Lowest level of a dodecomino with free and repulsive walls

· · A · ·
B C D · ·
E F G H I
· J K L ·

In the union of these 12 unit squares, a particle has the energy ∫|∇ψ|² + ∮αψ², so that ∂ψ/∂n + αψ = 0 on the boundary. Here α = 5 along the bottom of JKL; and α = 0 (free, or Neumann) on every other wall. Bound the lowest eigenvalue λ, in the continuum. Then bound the probabilities of some well-occupied squares.

Bounds, including those on probabilities, are rounded outwards (lower ones down, upper ones up). Gaps and the probabilities' ranges come from the printed bounds.

A constant ψ gives λ ≤ (5×3)/12 = 5/4. Along a straight run of squares, the energy per unit probability is at least the lowest level of an interval with the same length and end coefficients.

direction | runs | length | α at the ends | level ≥
along x | A | 1 | 0, 0 | 0
along x | BCD, JKL | 3 | 0, 0 | 0
along x | EFGHI | 5 | 0, 0 | 0
along y | ADGK | 4 | 0, 5 | 0.1399
along y | BE | 2 | 0, 0 | 0
along y | CFJ | 3 | 0, 5 | 0.2410
along y | HL | 2 | 0, 5 | 0.5104
along y | I | 1 | 0, 0 | 0

No square's two runs are cheaper than B's, so slicing gives only λ ≥ 0.

From above, try a piecewise bilinear ψ with these corner values:

 ·  · 13 13  ·  ·
12 12 12 12  ·  ·
11 11 10  9  7  7
11  8  6  5  6  7
 ·  1  1  1  1  ·

Summed over A to L, ∫|∇ψ|² = (6 + 6 + 16 + 40 + 36 + 88 + 102 + 48 + 4 + 226 + 124 + 124)/6 = 410/3 and ∫ψ² = (5628 + 4764 + 4564 + 4180 + 3798 + 2800 + 2076 + 1662 + 1642 + 688 + 442 + 442)/36 = 16343/18. The integral of ψ² is 3 where α = 5. So λ ≤ 2730/16343 ≤ 0.1671.

Hersch's method gives each shared edge its own number p, and adds p∫ψ² over that edge to the energy on one side and −p∫ψ² on the other, which changes nothing in total. Each square then separates into intervals with these Robin coefficients at their ends (α at walls), and λ is at least the lowest square's level. The table gives each interval's two coefficients and its ground state, with rounded constants and coordinates measured within the square, and adds up the exact levels, each rounded down.

square | x ends: ground state | y ends: ground state | level ≥
A | (0, 0): 1 | (0.16, 0): cos(0.390(1−y)) | 0.1518
B | (0, 0.052): cos(0.226x) | (0.104, 0): cos(0.317(1−y)) | 0.0511 + 0.1004 = 0.1515
C | (−0.052, 0.012): cosh(0.203(1−x) + 0.059) | (0.207, 0): cos(0.440(1−y)) | −0.0412 + 0.1934 = 0.1522
D | (−0.012, 0): cosh(0.110(1−x)) | (0.401, −0.16): cos(0.404y − 0.78) | −0.0121 + 0.1635 = 0.1514
E | (0, 0.285): cos(0.510x) | (0, −0.104): cosh(0.328y) | 0.2598 − 0.1078 = 0.1520
F | (−0.285, 0.1): cosh(0.477(1−x) + 0.21) | (0.843, −0.207): cos(0.616y − 0.94) | −0.2274 + 0.3790 = 0.1516
G | (−0.1, 0.258): cos(0.354x + 0.28) | (0.718, −0.401): sin(0.162y + 0.22) | 0.1255 + 0.0262 = 0.1517
H | (−0.258, −0.16): cosh(0.660(1−x) − 0.25) | (0.738, 0): cos(0.766(1−y)) | −0.4358 + 0.5874 = 0.1516
I | (0.16, 0): cos(0.390(1−x)) | (0, 0): 1 | 0.1518
J | (0, 0.188): cos(0.420x) | (5, −0.843): sinh(0.156y + 0.031) | 0.1767 − 0.0244 = 0.1523
K | (−0.188, 0.079): cosh(0.358(1−x) + 0.22) | (5, −0.718): sin(0.531y + 0.11) | −0.1285 + 0.2818 = 0.1533
L | (−0.079, 0): cosh(0.285(1−x)) | (5, −0.738): sin(0.484y + 0.096) | −0.0812 + 0.2341 = 0.1529

Hence λ ≥ 0.1514, set by D. Subdividing tightens this. Each row below uses the optimal p on its grid for the lower bound, and Rayleigh–Ritz with piecewise biquadratic functions for the upper one. Graded parts grow as 1:3:5:… from both ends.

parts per side | numbers p | functions | lower | upper | gap/upper | time
1 | 15 | 67 | 0.1518 | 0.1587 | 4.3% | 9 ms
2 equal | 78 | 229 | 0.1551 | 0.1580 | 1.8% | 20 ms
4 graded | 348 | 841 | 0.15671 | 0.15754 | 0.53% | 40 ms
8 graded | 1464 | 3217 | 0.15724 | 0.15747 | 0.15% | 0.2 s
16 graded | 6000 | 12577 | 0.157398 | 0.157455 | 0.036% | 0.7 s

Add a potential ±v where the ground state has probability P. As a trial state it gives λ(±v) ≤ λ ± vP, so with λ ≤ 0.157455, Hersch's lower bounds on λ(+v) and λ(−v) confine P.

place | v | λ(+v) ≥ | λ(−v) ≥ | proved range of P | best trial state
A | 0.02 | 0.160805 | 0.153784 | 16.7% to 18.4% | 17.5%
B | 0.05 | 0.164502 | 0.149817 | 14.0% to 15.3% | 14.7%
C | 0.05 | 0.164010 | 0.150566 | 13.1% to 13.8% | 13.4%
D | 0.05 | 0.163686 | 0.150863 | 12.4% to 13.2% | 12.8%